Bounding H² instead of H: the cluster model in a field on an open chain of three sites

Each site has a spin ½ with Pauli matrices X, Y, Z, and a string is a product of these. Enclose the lowest eigenvalue E₀ of
  (a) H = −4X₁Z₂ − 2Z₁X₂Z₃ − 4Z₂X₃ − 3Y₁ − 3Y₂ − 3Y₃
  (b) H = −X₁Z₂ − Z₁X₂Z₃ − Z₂X₃ − Y₁ − Y₂ − Y₃
  (c) H = −3X₁Z₂ − 3Z₁X₂Z₃ − 3Z₂X₃ − Y₁ − Y₂ − Y₃

Bounds are rounded outwards (lower ones down, upper ones up). Percentages come from the rounded numbers as printed.

(a) A sum Σ aP of mutually anticommuting strings squares to Σ a², so it is at least −√(Σ a²). Splitting the terms into such groups,
  −3Y₁ − 4X₁Z₂ ≥ −√(9 + 16) = −5
  −3Y₂ − 4Z₂X₃ ≥ −√(9 + 16) = −5
  −2Z₁X₂Z₃ − 3Y₃ ≥ −√(4 + 9) = −√13
and E₀ ≥ −10 − √13 ≥ −13.6056.

In H², only commuting pairs leave cross terms:
  2(−4X₁Z₂)(−2Z₁X₂Z₃) = 16Y₁Y₂Z₃
  2(−4X₁Z₂)(−4Z₂X₃) = 32X₁X₃
  2(−4X₁Z₂)(−3Y₃) = 24X₁Z₂Y₃
  2(−2Z₁X₂Z₃)(−4Z₂X₃) = 16Z₁Y₂Y₃
  2(−4Z₂X₃)(−3Y₁) = 24Y₁Z₂X₃
  2(−3Y₁)(−3Y₂) = 18Y₁Y₂
  2(−3Y₁)(−3Y₃) = 18Y₁Y₃
  2(−3Y₂)(−3Y₃) = 18Y₂Y₃
So H² = 63 + 16Y₁Y₂Z₃ + 32X₁X₃ + 24X₁Z₂Y₃ + 16Z₁Y₂Y₃ + 24Y₁Z₂X₃ + 18Y₁Y₂ + 18Y₁Y₃ + 18Y₂Y₃.

Grouping again,
  18Y₁Y₂ + 32X₁X₃ + 24Y₁Z₂X₃ ≤ √(324 + 1024 + 576) = 2√481
  16Y₁Y₂Z₃ + 24X₁Z₂Y₃ + 18Y₂Y₃ ≤ √(256 + 576 + 324) = 34
  18Y₁Y₃ + 16Z₁Y₂Y₃ ≤ √(324 + 256) = 2√145
Thus H² ≤ 97 + 2√145 + 2√481 and E₀ ≥ −12.8432.

For an upper bound, take the state (unnormalized, with Z = 1 on ↑):
  7|↑↑↑⟩ + (5 + 4i)|↑↑↓⟩ + (5 + 5i)|↑↓↑⟩ − 6|↑↓↓⟩ + (5 + 4i)|↓↑↑⟩ + (1 + 4i)|↓↑↓⟩ − 6|↓↓↑⟩ + (3 − 2i)|↓↓↓⟩ on sites 1, 2 and 3, with ⟨Y₁⟩ = ⟨Y₃⟩ = 172/283, ⟨Y₂⟩ = 138/283, ⟨X₁Z₂⟩ = ⟨Z₂X₃⟩ = 208/283, ⟨Z₁X₂Z₃⟩ = 180/283
This gives ⟨H⟩ = −4·(208/283) − 2·(180/283) − 4·(208/283) − 3·(172/283) − 3·(138/283) − 3·(172/283) = −3470/283 ≤ −12.2614.

Hence −12.8432 ≤ E₀ ≤ −12.2614, a gap of 4.7% of the trial energy's depth below the spectrum's mean (at 0). Numerically (uncertified) E₀ ≈ −12.2928, so the lower bound has 95% of the slack.

(b) Grouping the terms,
  −Y₁ − X₁Z₂ ≥ −√(1 + 1) = −√2
  −Y₂ − Z₂X₃ ≥ −√(1 + 1) = −√2
  −Z₁X₂Z₃ − Y₃ ≥ −√(1 + 1) = −√2
and E₀ ≥ −3√2 ≥ −4.2427.

The cross terms are
  2(−X₁Z₂)(−Z₁X₂Z₃) = 2Y₁Y₂Z₃
  2(−X₁Z₂)(−Z₂X₃) = 2X₁X₃
  2(−X₁Z₂)(−Y₃) = 2X₁Z₂Y₃
  2(−Z₁X₂Z₃)(−Z₂X₃) = 2Z₁Y₂Y₃
  2(−Z₂X₃)(−Y₁) = 2Y₁Z₂X₃
  2(−Y₁)(−Y₂) = 2Y₁Y₂
  2(−Y₁)(−Y₃) = 2Y₁Y₃
  2(−Y₂)(−Y₃) = 2Y₂Y₃
So H² = 6 + 2Y₁Y₂Z₃ + 2X₁X₃ + 2X₁Z₂Y₃ + 2Z₁Y₂Y₃ + 2Y₁Z₂X₃ + 2Y₁Y₂ + 2Y₁Y₃ + 2Y₂Y₃.

Grouping again,
  2Y₁Y₂ + 2X₁X₃ ≤ √(4 + 4) = 2√2
  2Y₁Z₂X₃ + 2Y₁Y₃ + 2Z₁Y₂Y₃ ≤ √(4 + 4 + 4) = 2√3
  2Y₁Y₂Z₃ + 2X₁Z₂Y₃ + 2Y₂Y₃ ≤ √(4 + 4 + 4) = 2√3
Thus H² ≤ 6 + 2√2 + 4√3 and E₀ ≥ −3.9695.

For an upper bound, take the state:
  7|↑↑↑⟩ + (4 + 4i)|↑↑↓⟩ + (5 + 5i)|↑↓↑⟩ − 6|↑↓↓⟩ + (4 + 4i)|↓↑↑⟩ + 3i|↓↑↓⟩ − 6|↓↓↑⟩ + (2 − 2i)|↓↓↓⟩ on sites 1, 2 and 3, with ⟨Y₁⟩ = ⟨Y₃⟩ = ⟨X₁Z₂⟩ = ⟨Z₂X₃⟩ = 41/63, ⟨Y₂⟩ = ⟨Z₁X₂Z₃⟩ = 11/18
This gives ⟨H⟩ = −41/63 − 11/18 − 41/63 − 41/63 − 11/18 − 41/63 = −241/63 ≤ −3.8253.

Hence −3.9695 ≤ E₀ ≤ −3.8253, a gap of 3.8% of the trial energy's depth below the spectrum's mean (at 0). Numerically E₀ ≈ −3.8315, so the lower bound has 96% of the slack.

(c) Grouping the terms,
  −Y₁ − 3X₁Z₂ ≥ −√(1 + 9) = −√10
  −Y₂ − 3Z₂X₃ ≥ −√(1 + 9) = −√10
  −3Z₁X₂Z₃ − Y₃ ≥ −√(9 + 1) = −√10
and E₀ ≥ −3√10 ≥ −9.4869.

The cross terms are
  2(−3X₁Z₂)(−3Z₁X₂Z₃) = 18Y₁Y₂Z₃
  2(−3X₁Z₂)(−3Z₂X₃) = 18X₁X₃
  2(−3X₁Z₂)(−Y₃) = 6X₁Z₂Y₃
  2(−3Z₁X₂Z₃)(−3Z₂X₃) = 18Z₁Y₂Y₃
  2(−3Z₂X₃)(−Y₁) = 6Y₁Z₂X₃
  2(−Y₁)(−Y₂) = 2Y₁Y₂
  2(−Y₁)(−Y₃) = 2Y₁Y₃
  2(−Y₂)(−Y₃) = 2Y₂Y₃
So H² = 30 + 18Y₁Y₂Z₃ + 18X₁X₃ + 6X₁Z₂Y₃ + 18Z₁Y₂Y₃ + 6Y₁Z₂X₃ + 2Y₁Y₂ + 2Y₁Y₃ + 2Y₂Y₃.

Grouping again,
  2Y₁Y₂ + 18X₁X₃ ≤ √(4 + 324) = 2√82
  6Y₁Z₂X₃ + 2Y₁Y₃ + 18Z₁Y₂Y₃ ≤ √(36 + 4 + 324) = 2√91
  18Y₁Y₂Z₃ + 6X₁Z₂Y₃ + 2Y₂Y₃ ≤ √(324 + 36 + 4) = 2√91
Thus H² ≤ 30 + 2√82 + 4√91 and E₀ ≥ −9.2881.

For an upper bound, take the state:
  7|↑↑↑⟩ + (6 + 2i)|↑↑↓⟩ + (6 + 3i)|↑↓↑⟩ + (−7 − i)|↑↓↓⟩ + (6 + 2i)|↓↑↑⟩ + (6 + 2i)|↓↑↓⟩ + (−7 − i)|↓↓↑⟩ + 6|↓↓↓⟩ on sites 1, 2 and 3, with ⟨Y₁⟩ = ⟨Y₃⟩ = 1/5, ⟨Y₂⟩ = 1/7, ⟨X₁Z₂⟩ = ⟨Z₂X₃⟩ = 169/175, ⟨Z₁X₂Z₃⟩ = 166/175
This gives ⟨H⟩ = −3·(169/175) − 3·(166/175) − 3·(169/175) − 1/5 − 1/7 − 1/5 = −1607/175 ≤ −9.1828.

Hence −9.2881 ≤ E₀ ≤ −9.1828, a gap of 1.1% of the trial energy's depth below the spectrum's mean (at 0). Numerically E₀ ≈ −9.2275, so the lower bound has 58% of the slack.